Ising model on the kagome bilayer, with J₁, J₁′, J₂ and J₃

The infinite kagome bilayer consists of the integer points (x, y, z) with z = 0 or 1, and x and y not both even, with metric R² = x² + xy + y² + z². Each site has a spin σ = ±1, and H = Σ J σᵢσⱼ, counting each pair once, with couplings labelled by symmetry class.

class | R² | example | pairs per site
1 | 1 | (1,0,0) to (0,1,0), Δz = 0 | 2
1′ | 1 | (1,0,0) to (1,0,1), Δz = ±1 | 1/2
2 | 2 | (0,1,0) to (1,0,1) | 2
3 | 3 | (−1,0,0) to (0,1,0) | 2

Bound the ground-state energy per site, E₀, for (J₁, J₁′, J₂, J₃) = (3, 3, 3, −2), (3, 3, 1, −1), (4, −2, −3, −1) and (−5, −1, 3, 5).

With spatial averages C = ⟨σᵢσⱼ⟩, the energy per site is E = 2J₁C₁ + (1/2)J₁′C₁′ + 2J₂C₂ + 2J₃C₃. An inequality that holds in every state of a small cluster can be averaged over all the cluster's symmetry images. That makes it a linear constraint on these moments in any configuration, periodic or not. Below, a, b, c, … are the values on a cluster's sites, in order, and brackets give the classes of their pairs. Each step adds a constraint that the last optimum violates, and minimizes E again. The steps were picked from a wider search, with the final certificate known.

For (3, 3, 3, −2), E = 6C₁ + (3/2)C₁′ + 6C₂ − 4C₃. Term by term, E ≥ −35/2 at the moments (C₁, C₁′, C₂, C₃) = (−1, −1, −1, 1).
On the triangle a (1,0,0), b (0,1,0), c (1,1,1) [ab in class 1; ac, bc in 2], ⟨(a+b+c)²⟩ = 3 + 2C₁ + 4C₂ ≥ 1, as the sum is odd, so L₁ = 1 + C₁ + 2C₂ ≥ 0. It was −2 at the last optimum; now linear programming gives E ≥ −23/2 at (−1, −1, 0, 1).
On the equilateral triangle a (1,0,0), b (0,1,0), c (1,1,0) [all pairs in class 1], (a+b+c)² ≥ 1 gives L₂ = 1 + 3C₁ ≥ 0. It was −2; now E ≥ −19/2 at (−1/3, −1, −1/3, 1).
On (1,0,0), (0,1,0), (1,0,1) [ab in 1; ac in 1′; bc in 2], (a+b+c)² ≥ 1 gives L₃ = 1 + C₁ + C₁′ + C₂ ≥ 0. It was −2/3; now E ≥ −17/2 at (−1/3, −1/3, −1/3, 1).
On a (1,0,0), b (0,1,0), c (1,1,0), d (1,0,1), e (0,1,1) [ab, ac, bc, de in 1; ad, be in 1′; ae, bd, cd, ce in 2], ⟨(a+b+c+d+e)²⟩ = 5 + 8C₁ + 4C₁′ + 8C₂ ≥ 1, so L₄ = 1 + 2C₁ + C₁′ + 2C₂ ≥ 0. It was −2/3; now E ≥ −15/2 at (−1/3, 1/3, −1/3, 1).
The certificate is E + 15/2 = (3/2)L₁ + (1/2)L₂ + (3/2)L₄ + 4(1 − C₃), in which no term is negative. From above, a search of periodic cells suggests σ = −1 only where 2x − 2y + z ≡ 0, 1, 5 mod 6 (18-site cell). Per cell 24 of 36, 3 of 9, 24 of 36 and 0 of 36 pairs are antiparallel, which matches the optimum, so E₀ = −15/2.
Relative to the ordering energy (a uniformly random configuration’s energy minus this one’s), 15/2, the gap went 133%, 53%, 27%, 13%, 0, and dropping one constraint reopens it to 13% (L₁), 13% (L₂) or 13% (L₄). For general couplings the multipliers are (2J₂ − J₁′)/2 on L₁, (4J₁ − J₁′ − 2J₂)/6 on L₂, J₁′/2 on L₄ and −2J₃ on (1 − C₃). Varying J₁′ alone, the proof holds for 0 ≤ J₁′ ≤ 6. Below 0 the structure is beaten by σ = −1 only where x − y ≡ 0 mod 3 (18-site cell), with moments (−1/3, 1, −1/3, 1). Above 6 it is beaten by σ = −1 only where z ≡ 1 mod 2 (6-site cell), with moments (1, −1, −1, 1).

For (3, 3, 1, −1), E = 6C₁ + (3/2)C₁′ + 2C₂ − 2C₃. With L₁ to L₄, E ≥ −29/6 at (−1/3, −1, 1/3, 1).
The certificate is E + 29/6 = (4/3)L₂ + L₄ + (1/2)(1 + C₁′) + 2(1 − C₃). Take σ = −1 only where 2x − 2y + z ≡ 0, 2, 5 mod 6 (18-site cell). Per cell 24 of 36, 9 of 9, 12 of 36 and 0 of 36 pairs are antiparallel, which matches the optimum, so E₀ = −29/6.
Relative to the ordering energy, 29/6, dropping one constraint reopens the gap to 55% (L₂) or 6.9% (L₄). As C₂ = 1/3 − (1/3)L₂ + (1/2)L₄ − (1/2)(1 + C₁′), any configuration within ε of E₀ has 1/3 − ε ≤ C₂ ≤ 1/3 + (1/2)ε.

For (4, −2, −3, −1), E = 8C₁ − C₁′ − 6C₂ − 2C₃. With L₁ to L₄, E ≥ −35/3 at (−1/3, 1, 1, 1).
On the sites of L₁, (a+b−c)² ≥ 1 gives L₅ = 1 + C₁ − 2C₂ ≥ 0. It was −4/3; now E ≥ −23/3 at (−1/3, 1, 1/3, 1).
On the sites of L₃, (a+b−c)² ≥ 1 gives L₆ = 1 + C₁ − C₁′ − C₂ ≥ 0. It was −2/3; now E ≥ −7 at (−1/3, 1/3, 1/3, 1).
On the sites of L₄, ⟨(a+b+c−d−e)²⟩ = 5 + 8C₁ − 4C₁′ − 8C₂ ≥ 1, so L₇ = 1 + 2C₁ − C₁′ − 2C₂ ≥ 0. It was −2/3; now E ≥ −19/3 at (−1/3, −1/3, 1/3, 1).
The certificate is E + 19/3 = (4/3)L₂ + 2L₅ + L₇ + 2(1 − C₃). Take σ = −1 only where x − y − z ≡ 0 mod 3 (18-site cell). Per cell 24 of 36, 6 of 9, 12 of 36 and 0 of 36 pairs are antiparallel, which matches the optimum, so E₀ = −19/3.
Relative to the ordering energy, 19/3, the gap went 84%, 21%, 11%, 0, and dropping one constraint reopens it to 11% (L₂), 21% (L₅) or 11% (L₇). The simpler choice of σ = +1 only at (0,1,0), (1,1,1), with periods (2,0,0), (0,2,0) (6-site cell) has moments (−1/3, −1/3, 1/3, −1/3), so the certificate's nonzero term is 1 − C₃ = 4/3, and it lies 2·(4/3) = 8/3 above the lower bound.

For (−5, −1, 3, 5), E = −10C₁ − (1/2)C₁′ + 6C₂ + 10C₃. With L₁ to L₇, E ≥ −53/2 at (1, 1, −1, −1).
On (1,0,0), (−1,1,0), (0,1,0) [ac, bc in 1; ab in 3], (a+b−c)² ≥ 1 gives L₈ = 1 − 2C₁ + C₃ ≥ 0. It was −2; now E ≥ −27/2 at (0, 1, −1/2, −1).
On (1,0,0), (−1,1,0), (0,1,1) [ac, bc in 2; ab in 3], (a+b+c)² ≥ 1 gives L₉ = 1 + 2C₂ + C₃ ≥ 0. It was −1; now E ≥ −21/2 at (0, 1, 0, −1).
On (1,−1,0), (−1,0,0), (0,1,0) [all pairs in class 3], (a+b+c)² ≥ 1 gives L₁₀ = 1 + 3C₃ ≥ 0. It was −2; now E ≥ −55/6 at (1/3, 1, −1/3, −1/3).
On the sites of L₃, (b+c−a)² ≥ 1 gives L₁₁ = 1 − C₁ − C₁′ + C₂ ≥ 0. It was −2/3; now E ≥ −53/6 at (1/3, 1/3, −1/3, −1/3).
On a (−1,0,0), b (1,0,0), c (−1,1,0), d (0,1,0), e (1,−1,1), f (1,0,1), g (−1,1,1), k (0,1,1) [ac, bd, cd, ef, fk, gk in 1; bf, cg, dk in 1′; ag, be, bk, ck, df, dg in 2; ad, bc, ek, fg in 3; ae, ak, bg, cf, de in a further class 4, with R² = 4; ab, eg in a further class 4″, with R² = 4; af, ce in a further class 5′, with R² = 5], ⟨(a−b−c+2d+e+f+g−k)²⟩ = 11 − 12C₁ − 8C₁′ + 12C₂ + 6C₃ ≥ 1, so L₁₂ = 5 − 6C₁ − 4C₁′ + 6C₂ + 3C₃ ≥ 0. It was −4/3; now E ≥ −26/3 at (1/3, 0, −1/3, −1/3).
On a (0,−1,0), b (1,−1,0), c (−1,0,0), d (1,0,0), e (−1,1,0), f (0,1,0), g (0,−1,1), k (−1,0,1), l (1,0,1), m (−1,1,1), o (0,1,1), add these lines, whose means follow the arrows:
  −(ce + ef) − 2(ab + ac + bd + df + gk + km + lo + mo) → −18C₁
  −2(ag + ck + dl + fo) → −8C₁′
  2(ak + bg + bl + cg + do + ek + eo + fl) + cm + fm → 18C₂
  2(ad + ae + de + gl + gm + ko + lm) + bc + bf + cf → 17C₃
Over 2¹¹ states the least sum is −15, so L₁₃ = 15 − 18C₁ − 8C₁′ + 18C₂ + 17C₃ ≥ 0. It was −8/3; now E ≥ −17/2 at (1/3, −1/3, −1/3, −1/3).
The certificate is E + 17/2 = (71/16)L₈ + (39/16)L₉ + (11/16)L₁₀ + (1/16)L₁₃. Take σ = −1 only where y + 2z ≡ 1 mod 4 (12-site cell). Per cell 8 of 24, 4 of 6, 16 of 24 and 16 of 24 pairs are antiparallel, which matches the optimum, so E₀ = −17/2.
Relative to the ordering energy, 17/2, the gap went 212%, 59%, 24%, 7.8%, 3.9%, 2.0%, 0, and dropping one constraint reopens it to 48% (L₈), 9.0% (L₉), 16% (L₁₀) or 2.0% (L₁₃). The simpler choice of σ = −1 only where z ≡ 1 mod 2 (6-site cell) has moments (1, −1, −1, 1), so the certificate's nonzero terms are L₁₀ = 4 and L₁₃ = 4, and it lies (11/16)·4 + (1/16)·4 = 3 above the lower bound.

The searches whose results were kept took 0.7 s.